Closed-walk bounds for the Kitaev model on the simplex-decorated square-octagon lattice, K = (1, 1, 1, 1)

Spins 1/2, with their three Pauli matrices Γ, sit on the infinite square-octagon lattice with every site replaced by a fully connected group of sites, one for each of its bonds. Its 2D cell has twelve sites (A1 to A4, B1 to B8), and A4(0,−1) is A4 shifted by (0,−1) cells. Each cell's 18 bonds form four symmetry classes:
class 1, K₁ = 1: A1–B1, A1–B3, A2–B2, A2–B4, A3–B6, A3–B8, A4–B5, A4–B7 (making three-site paths)
class 2, K₂ = 1: B1–B3, B2–B4, B5–B7, B6–B8 (making dimers)
class 3, K₃ = 1: B1–B2, B3–B6, B4–B5, B7–B8 (making dimers)
class 4, K₄ = 1: A1–A4(0,−1), A2–A3(1,0) (making dimers)
A site uses a different Γ for each of its bonds in H = Σ K ΓᵢΓⱼ. Bound the ground-state energy per site, e, without assuming a flux sector.

Bounds are rounded outwards (lower ones down, upper ones up), and any percentage after “over” down. Gaps come from the printed bounds.

Kitaev's mapping turns H into free Majorana fermions with conserved bond signs uᵢⱼ = −uⱼᵢ = ±1. For the best signs, e = −⟨|ε|⟩/2, averaged over the eigenvalues ε of Mᵢⱼ = iKuᵢⱼ. Row sums show |ε| ≤ 3. The moments μₙ = ⟨εⁿ⟩ count closed walks, and odd loops cancel against their reverses. Let w₁, w₂, w₃, w₄ be the mean product of iu around these loops, from −1 (π flux) to 1:
w₁: B1–B2–B4–B5–B7–B8–B6–B3, one octagon a cell
w₂: A1–B1–B2–B4–B5–B7–B8–A3–B6–B3, four decagons a cell
w₃: A1–B1–B2–B4–B5–A4–B7–B8–B6–B3, two decagons a cell
w₄: A1–B1–B2–A2–B4–B5–A4–B7–B8–A3–B6–B3, one dodecagon a cell
With ΣK² = 3 at A1 and 3 at B1,
  μ₂ = 3
  μ₄ = 15
  μ₆ = 85
  μ₈ = 511 + (4/3)w₁
  μ₁₀ = 3183 + (80/3)w₁ + (20/3)w₂ + (10/3)w₃
  μ₁₂ = 20305 + 344w₁ + 144w₂ + 72w₃ + 2w₄

Cauchy–Schwarz gives e ≥ −√μ₂/2 ≥ −0.8661. An even polynomial that touches t = |ε| from above at 1 and 5/2 uses more:
  1475 + 2211t² − 272t⁴ + 16t⁶ − 3430t = (t − 1)²(2t − 5)²(59 + 28t + 4t²) ≥ 0.
Averaging gives 3430⟨|ε|⟩ ≤ 5388 for any flux. So e ≥ −1347/1715 > −0.7855.

For a trial sector, take u = 1 along each bond as listed, but −1 on A2–B2 and A4–B5, repeated in every cell. Then w₁ = −1, w₂ = 1, w₃ = 1 and w₄ = −1, and this sector has μ₄ = 15 and μ₆ = 85. Hölder's inequality gives e ≤ −√(μ₂³/μ₄)/2 ≤ −0.6708, and polynomials under |ε| of degree 8, 12, 16, 20 and 60 give −0.7235, −0.7448, −0.7538, −0.7590 and −0.7656. An uncertified band sum is −0.7656.

Any even polynomial above |ε| on [0, 3] bounds e from below once every loop is given its worst flux. A linear program picks one of each degree, and Sturm's theorem checks it. The last two columns describe the uncertified optimum, and like the gap they use the loop relations.
degree | loop types | e ≥ | with loop relations | relative gap to −0.7656 | touches at t | w₁, w₂, w₃, w₄
2 | 0 | −0.8661 | −0.8661 | 13% | 1.7 | –
4 | 0 | −0.8204 | −0.8204 | 7.2% | 1.4, 3.0 | –
6 | 0 | −0.7845 | −0.7845 | 2.5% | 0.9, 2.4 | –
8 | 1 | −0.7784 | −0.7784 | 1.7% | 0.8, 2.3, 3.0 | −1
10 | 3 | −0.7718 | −0.7718 | 0.81% | 0.7, 1.9, 2.6 | −1, 1, 1
12 | 4 | −0.7703 | −0.7703 | 0.61% | 0.6, 1.8, 2.5, 3.0 | −1, 1, 1, −1
14 | 4 | −0.7682 | −0.7682 | 0.34% | 0.6, 1.5, 2.2, 2.6 | −1, 1, 1, −1
16 | 5 | −0.7676 | −0.7676 | 0.26% | 0.5, 1.4, 2.2, 2.6, 3.0 | −1, 1, 1, −1
18 | 13 | −0.7669 | −0.7668 | 0.16% | 0.5, 1.2, 1.9, 2.4, 2.7 | −1, 1, 1, −1
20 | 28 | −0.7668 | −0.7666 | 0.13% | 0.5, 1.2, 1.9, 2.3, 2.6, 3.0 | −1, 1, 1, −1
The 132 loop relations at degree 20 are among the linear inequalities that follow when two loops' signs fix that of a third.

The best lower bound is the table's entry for degree 20 with loop relations, from a separate polynomial that isn't printed. So −0.7666 ≤ e ≤ −0.7656. At degree 20 with the loop relations, w₁ ≥ −0.47 would force e ≥ −0.7655, so over 73% of those octagons have π flux; and w₂ ≤ 0.53 would force e ≥ −0.7655, so over 76% of those decagons have zero flux; and w₃ ≤ 0.51 would force e ≥ −0.7655, so over 75% of those decagons have zero flux. Only w₁, w₂ and w₃ were tested in this way.